TM gap above band 2 of a rectangular photonic crystal of round rods, with plane group pm

Light in the plane of an infinite crystal obeys −∇²E = (2πν)² εE, for the field perpendicular to the plane, where ν is 1 over the vacuum wavelength. The cell is spanned by perpendicular vectors of lengths 1 and 0.8. With centres in fractional coordinates, ε = 16 in a disc of radius 0.14 centred at (0, 1/2); ε = 16 in a disc of radius 0.09 centred at (1/2, 0.7); and ε = 1 elsewhere. Bound max ν₂(k) and min ν₃(k) over the Brillouin zone.

Bounds, including that on |k|, are rounded outwards (lower ones down, upper ones up). So are the percentages that bound gap/midgap, which come from the printed bounds on ν.

Wave vectors are listed in the reciprocal basis, so exp(2πi G·r) is periodic for integers G = (h, j), and |G|² = h² + 1.5625j². The discs fill f = π×0.14²/0.8 ≈ 0.07697 and π×0.09²/0.8 ≈ 0.03181 of the cell. So ε has mean 2.632 and Fourier coefficients 15 × Σ f F S, where F = 2J₁(x)/x at x = 2π|G| × radius, and S is the mean of exp(−2πi G·r) over the centres. These are the first few, with each entry calculated from unrounded values:

G | G² | x | F | S | coefficient
(1, 0) | 1 | 0.88, 0.57 | 0.906, 0.961 | 1, −1 | 0.588
(0, 1) | 1.5625 | 1.10, 0.71 | 0.856, 0.939 | −1, −0.309 + 0.951i | −1.127 + 0.426i
(1, 1) | 2.5625 | 1.41, 0.91 | 0.772, 0.901 | −1, 0.309 − 0.951i | −0.758 − 0.409i
(2, 0) | 4 | 1.76, 1.13 | 0.660, 0.848 | 1, 1 | 1.167
(2, 1) | 5.5625 | 2.07, 1.33 | 0.550, 0.794 | −1, −0.309 + 0.951i | −0.752 + 0.360i
(0, 2) | 6.25 | 2.20, 1.41 | 0.506, 0.770 | 1, −0.809 − 0.588i | 0.287 − 0.216i
(1, 2) | 7.25 | 2.37, 1.52 | 0.445, 0.737 | 1, 0.809 + 0.588i | 0.798 + 0.207i

Write [g] for a function's matrix in the kept plane waves. Ritz's method, with [ε], gives upper bounds. By Cauchy–Schwarz, multiplication by a positive g is at least the operator that is [1/g]⁻¹ on those waves and 0 on the rest. Apply that to g = c − ε, with a constant c > 16. The omitted waves then decouple and see ε = c. So replacing [ε] by c − [1/g]⁻¹ gives lower bounds, so long as each omitted wave has |k + G|² ≥ cν².

For example, at k = (1/2, 0) keep the two waves with |k + G|² = 0.25, the next having 1.8125. The better standing wave puts 0.1088 + 0.0392 of its square in the discs, so its Ritz value is ν² ≈ 0.25/(0.1480×16 + 0.8520×1), and ν₁ ≤ 0.279. For ν = 0.231, c ≈ 33.97, and the replacement's larger eigenvalue is c − 1/(0.1480×0.055648 + 0.8520×0.030331) ≈ 4.625, at most |k|²/ν² ≈ 4.685. So ν₁ ≥ 0.231 there.

Symmetry and time reversal leave 1/4 of the zone, a quadrilateral with corners Γ = (0, 0), X = (1/2, 0), Y = (0, 1/2) and S = (1/2, 1/2). There |k| ≤ 0.8004, so c = (least omitted |G| − 0.8004)²/0.71², rounded down, serves up to ν = 0.71. Where a coarse search puts the edges:

waves | next G² | c | ν₂ at (0, 1/4) | ν₃ at (1/8, 1/2) | time
15 | 6.25 | 5.73 | ≤ 0.451, no lower bound | ≤ 0.624, no lower bound | 3 ms
47 | 18.0625 | 23.6 | [0.402, 0.430] | [0.539, 0.583] | 9 ms
133 | 55.0625 | 86.9 | [0.4241, 0.4273] | [0.5721, 0.5763] | 57 ms
353 | 140.5625 | 242 | [0.42642, 0.42704] | [0.57485, 0.57565] | 0.8 s

With 353 waves, the symmetry points and corners have:

k | vacuum ν² | ν₂ | ν₃
Γ | 0, 1 (×2) | [0.423, 0.425] | [0.648, 0.650]
X | 1/4 (×2), 29/16 (×4) | [0.323, 0.325] | [0.664, 0.666]
Y | 0.39 (×2), 1.39 (×4) | [0.420, 0.422] | [0.574, 0.576]
S | 0.64 (×4) | [0.413, 0.414] | [0.598, 0.599]

The quadratic form is convex in k. So on a triangle, the top Ritz value in the centre's two lowest states is greatest at a corner, and bounds ν₂ from above. Five triangles give ν₂ ≤ 0.4666:

corners | its ν there
Γ, Y, (1/4, 1/4) | 0.4478, 0.4666, 0.4208
Γ, X, (1/4, 1/4) | 0.4643, 0.3578, 0.4121
(1/4, 1/4), Y, S | 0.4271, 0.4531, 0.4461
(1/4, 1/4), X, (1/2, 1/4) | 0.4261, 0.3313, 0.3720
(1/4, 1/4), (1/2, 1/4), S | 0.4139, 0.3749, 0.4462

For ν₃, take the lower-bound form, replace it by its tangent in k at the centre, and add a large penalty, of rank two, on its own two lowest states there. The least eigenvalue is then at most ν₃², and concave in k, so it's least at a corner. Five triangles give ν₃ ≥ 0.5325:

corners | its ν there
Γ, (0, 1/4), (1/4, 1/4) | 0.6376, 0.6192, 0.6142
Γ, X, (1/4, 1/4) | 0.6200, 0.6478, 0.6122
(0, 1/4), Y, (1/4, 1/4) | 0.6184, 0.5365, 0.6073
(1/4, 1/4), Y, S | 0.6026, 0.5325, 0.5648
(1/4, 1/4), X, S | 0.6152, 0.6468, 0.5465

Now bisect the worst cell repeatedly, each half keeping its parent's bound if that is better.

triangles | max ν₂ ≤ | min ν₃ ≥ | gap/midgap ≥ | time
2 + 2 | 0.4927 | 0.5005 | 1.5% | 0.6 s
5 + 5 | 0.4666 | 0.5325 | 13.1% | 2.2 s
20 + 20 | 0.4333 | 0.5698 | 27.2% | 9.1 s
80 + 80 | 0.4272 | 0.5747 | 29.4% | 40 s

So 0.4272 < ν < 0.5747 has no TM mode. Conversely ν₂ ≥ 0.42642 at (0, 1/4) and ν₃ ≤ 0.57565 at (1/8, 1/2), which encloses both edges and limits the ratio to 29.8%. Before rounding, the cutoff's uncertainty in those two levels makes up 88% of the enclosures' combined width. The Ritz states of ν₂ at (0, 1/4) and ν₃ at Y hold 88% and 60% of their electric energy where ε = 16.

TE modes fill this gap: band 1 runs from 0 at Γ to above 0.603 at S.

With 147 waves and other sizes:

radius | max ν₂ | min ν₃
0.125, 0.075 | [0.460, 0.469] | [0.612, 0.619]
0.135, 0.085 | [0.434, 0.440] | [0.584, 0.591]
0.145, 0.095 | [0.411, 0.417] | [0.556, 0.563]
0.155, 0.105 | [0.392, 0.397] | [0.528, 0.536]

Raising ε anywhere lowers every frequency, so 0.469 < ν < 0.528 stays free of TM modes even if each radius errs independently by up to 0.015.